⁷²Ni in the p3/2–f5/2–p1/2–g9/2 shell model with a Gaussian force

⁷²Ni is modelled as 16 neutrons outside an inert ⁵⁶Ni core, in the finite basis of the orbits 1p3/2, 0f5/2, 1p1/2 and 0g9/2 at ε = 0, 0.8, 1.1 and 3.5 MeV. They interact only through the force v exp(−r₁₂²/(0.6 b)²), for oscillator orbitals of length b, with v = −48 MeV in spin singlets and −12 MeV in triplets. Bound the ground-state energy E, the lowest of 6,161 levels.

Bounds are rounded outwards (lower ones down, upper ones up). Gaps come from the printed numbers, and each set of other percentages is rounded to sum to 100%, counting any unlisted rest.

Some diagonal elements of the interaction V, in MeV:
f5/2–f5/2, J = 0, 2, 4: −1.16, −0.34, −0.16
f5/2–p1/2, J = 2, 3: −0.37, −0.06
f5/2–g9/2, J = 2…7: −0.18, −0.18, −0.06, −0.24, −0.04, −0.69
p1/2–p1/2, J = 0: −0.58
p1/2–g9/2, J = 4, 5: −0.06, −0.28
g9/2–g9/2, J = 0, 2, 4, 6, 8: −1.32, −0.46, −0.24, −0.17, −0.12
Between J = 0 pairs in p3/2, f5/2, p1/2, g9/2, V ≈ [−1.07, −0.44, −0.70, −0.58; −0.44, −1.16, −0.33, −0.96; −0.70, −0.33, −0.58, −0.39; −0.58, −0.96, −0.39, −1.32].

Average over all determinants of (p3/2)⁴ (f5/2)⁶ (p1/2)² (g9/2)⁴. Pair counts times means of the unrounded V are 6·(−0.454) for p3/2–p3/2, 24·(−0.209) for p3/2–f5/2, 8·(−0.393) for p3/2–p1/2, 16·(−0.167) for p3/2–g9/2, 15·(−0.288) for f5/2–f5/2, 12·(−0.193) for f5/2–p1/2, 24·(−0.268) for f5/2–g9/2, 1·(−0.576) for p1/2–p1/2, 8·(−0.179) for p1/2–g9/2 and 6·(−0.221) for g9/2–g9/2. With Σε = 21, this centroid gives E ≤ −8.95.

H is the sum over 120 pairs of V + (ε₁ + ε₂)/15, whose lowest eigenvalues are at least −2.627 (J = 0⁺), −1.066 (J = 2⁺), −0.834 (J = 0⁺), −0.463 (J = 4⁺), −0.441 (J = 2⁺), −0.401 (J = 7⁻) and −0.328 (J = 3⁻). So E ≥ 120·(−2.627) ≥ −315.24. By Yang's bound one pair state holds at most 16·8/(2·22) = 32/11 pairs, so filling the multiplets gives E ≥ (32/11)·(−2.627) + (160/11)·(−1.066) + (32/11)·(−0.834) + (288/11)·(−0.463) + (160/11)·(−0.441) + (480/11)·(−0.401) + (168/11)·(−0.328) ≥ −66.62.

Minimizing ⟨H⟩ over two-body density matrices that obey necessary conditions gives a lower bound. Coupled to good angular momentum, the matrix has 65 entries. D, Q and G require ⟨O†O⟩ ≥ 0 for O = aa, a†a† and a†a, and T1 and T2 require ⟨O†O + OO†⟩ ≥ 0 for a†a†a† and a†a†a, in blocks labelled by the rank and parity of O. Where a row's optimum clearly violates a block not yet imposed, one is named.
conditions | blocks, largest size | E ≥ | gap | violated eigenvalue | time
D | 13, 6 | −315.142 | 14102% | G(1⁺): −15 | 20 ms
DQ | 26, 6 | −38.133 | 1254% | G(1⁺): −1.6 | 30 ms
DG | 29, 9 | −11.557 | 21% | Q(0⁺): −0.16 | 50 ms
DQG | 42, 9 | −11.181 | 3.5% | T2(3/2⁺): −0.083 | 60 ms
+T1 | 63, 16 | −11.180 | 3.4% | T2(3/2⁺): −0.034 | 0.1 s
+T2 | 88, 50 | −11.126 | 0.93% | – | 0.8 s
From above, Hartree–Fock (0.1 s) gives −9.492, seniority 0 (15 states, 6 ms) gives −11.082 and diagonalization in the better parity sector (3,103 states, 0.2 s) gives −11.106. So −11.126 ≤ E ≤ −11.106 MeV, with the lower bound from the +T2 row, whose own certificate isn't printed. Gaps to that upper bound are shares of 2.156 MeV, the trial state's gain below the centroid.

In the trial state, the DQG certificate's squares make up its gap of 0.075 MeV (Q 70%, G 28%, D 2%). Of its 16 G blocks, these matter most. Listed, from unrounded values, are the lowest eigenvalue at the DQ optimum, the MeV lost if the block is dropped, its squares' value in the trial state, and the main transitions in its leading square.
block | eigenvalue | loss | value | transitions
(1⁺) | −1.59 | 0.15 | 0.004 | 35% f5/2→f5/2, 22% f5/2→p3/2, 13% p3/2→p3/2
(2⁻) | −1.05 | 0.051 | 0.002 | 98% g9/2→f5/2
(3⁺) | −1.59 | 0.048 | 0.003 | 47% f5/2→f5/2, 19% f5/2→p1/2, 12% p1/2→f5/2
(3⁻) | −1.05 | 0.028 | 0.003 | 55% g9/2→p3/2, 43% g9/2→f5/2
(4⁻) | −1.06 | 0.014 | 0.002 | 37% g9/2→p1/2, 36% g9/2→f5/2, 25% g9/2→p3/2
(5⁻) | −1.06 | 0.0092 | 0.002 | 55% g9/2→f5/2, 32% g9/2→p1/2, 10% g9/2→p3/2
(2⁺) | −0.72 | 0.0054 | 0.002 | 33% f5/2→p3/2, 16% f5/2→p1/2, 16% p1/2→p3/2

The orbits' occupations (uncertified), and the number of pairs in the fullest J = 0 state, with I the total spin:
optimum | p3/2 | f5/2 | p1/2 | g9/2 | pairs | ⟨I²⟩
DQ | 3.42 | 4.93 | 1.63 | 6.02 | 15.36 | −441.2
DQG | 3.96 | 5.88 | 1.97 | 4.19 | 1.80 | 0.0
+T1 | 3.96 | 5.88 | 1.97 | 4.19 | 1.80 | 0.0
+T2 | 3.96 | 5.89 | 1.97 | 4.17 | 1.80 | 0.1
Hartree–Fock | 4.00 | 6.00 | 2.00 | 4.00 | 1.00 | 16.0
seniority 0 | 3.97 | 5.89 | 1.97 | 4.17 | 1.82 | 0
diagonalization | 3.97 | 5.89 | 1.97 | 4.17 | 1.80 | 0.0

The lowest level of each of these spins, with the same H, has these two lower bounds and upper bound:
I | DQG | +T2 | E ≤
0 | −11.19 | −11.12 | −11.10
2 | −11.13 | −11.05 | −10.02
4 | −10.99 | −10.83 | −9.79
6 | −10.76 | −10.49 | −9.70
8 | −10.44 | −10.01 | −9.65
10 | −10.02 | −9.40 | −8.84
Above the I = 0 level, I = 2 lies at 0.05 to 1.10, I = 4 lies at 0.27 to 1.33 and I = 6 lies at 0.61 to 1.42 MeV, and I = 8 and 10 lie above it too.